The saturation field of the spin-(1, ½) Heisenberg comb

Each cell n ∈ ℤ has spins aₙ and bₙ of lengths 1 and ½ (ħ = 1), and

H = H₀ − h Sᶻ_total, with H₀ = Σₙ [aₙ·aₙ₊₁ + 1.5 aₙ·bₙ].

Bracket h_sat, the least h at which the polarized state is a ground state.

Upper bounds are rounded up.

The polarized state has ⟨H₀⟩ = 1 + 1.5 × 1/2 = 1.75 per cell. A magnon (one spin lowered by a step) of momentum k costs an eigenvalue of h + T, where the Hermitian matrix T has

T_aa = −2.75 + 2 cos k, T_bb = −1.5, T_ab = 0.75√2.

With u = cos k, det(h + T) = h² + 2uh − 4.25h − 3u + 3. This is h(h − 2.25) at k = 0 and h² − 6.25h + 6 at k = π. Over all k, the largest root in h occurs at k = π. Below it a magnon lowers the energy, so h_sat ≥ h₁ = (25 + √241)/8 ≈ 5.06552.

For each spin let ν = s − Sᶻ and β = S⁺/√(2s). Then, summing the quadratic form over sites, H = const + β†(h + T)β + V, with

V = Σₙ [ν(aₙ)ν(aₙ₊₁) + 1.5 ν(aₙ)ν(bₙ) + (h − 2.75) ν(aₙ)(ν(aₙ) − 1)/2].

Every part is nonnegative at h₁, so h_sat = h₁ exactly.

For comparison, H is the sum of the translates of

K = a₁·a₂ + (3/2) a₁·b₁ − h[(1/2) (aᶻ₁ + aᶻ₂) + bᶻ₁],

whose polarized state lies below all its states with 1, 2, 3 and 4 magnons beyond h ≈ 5.303, 4.349, 2.645 and 1.293 respectively (no larger number needs more than the highest of these), so h_sat ≤ 5.303. Adding to K the best terms that cancel between translates gives 5.06553.

With coupling g on aₙ·bₙ, the cluster b₁…b₃ confirms each h₁ as h_sat to 0.00001:

g | h₁ | reached at
−1.5 | (7 + √433)/8 ≈ 3.4761 | k = π
0.375 | (73 + √3793)/32 ≈ 4.2059 | k = π
0.75 | (41 + √913)/16 ≈ 4.4510 | k = π
2.25 | (59 + √1177)/16 ≈ 5.8317 | k = π
3 | (17 + √97)/4 ≈ 6.7122 | k = π
4.5 | (43 + √697)/8 ≈ 8.6751 | k = π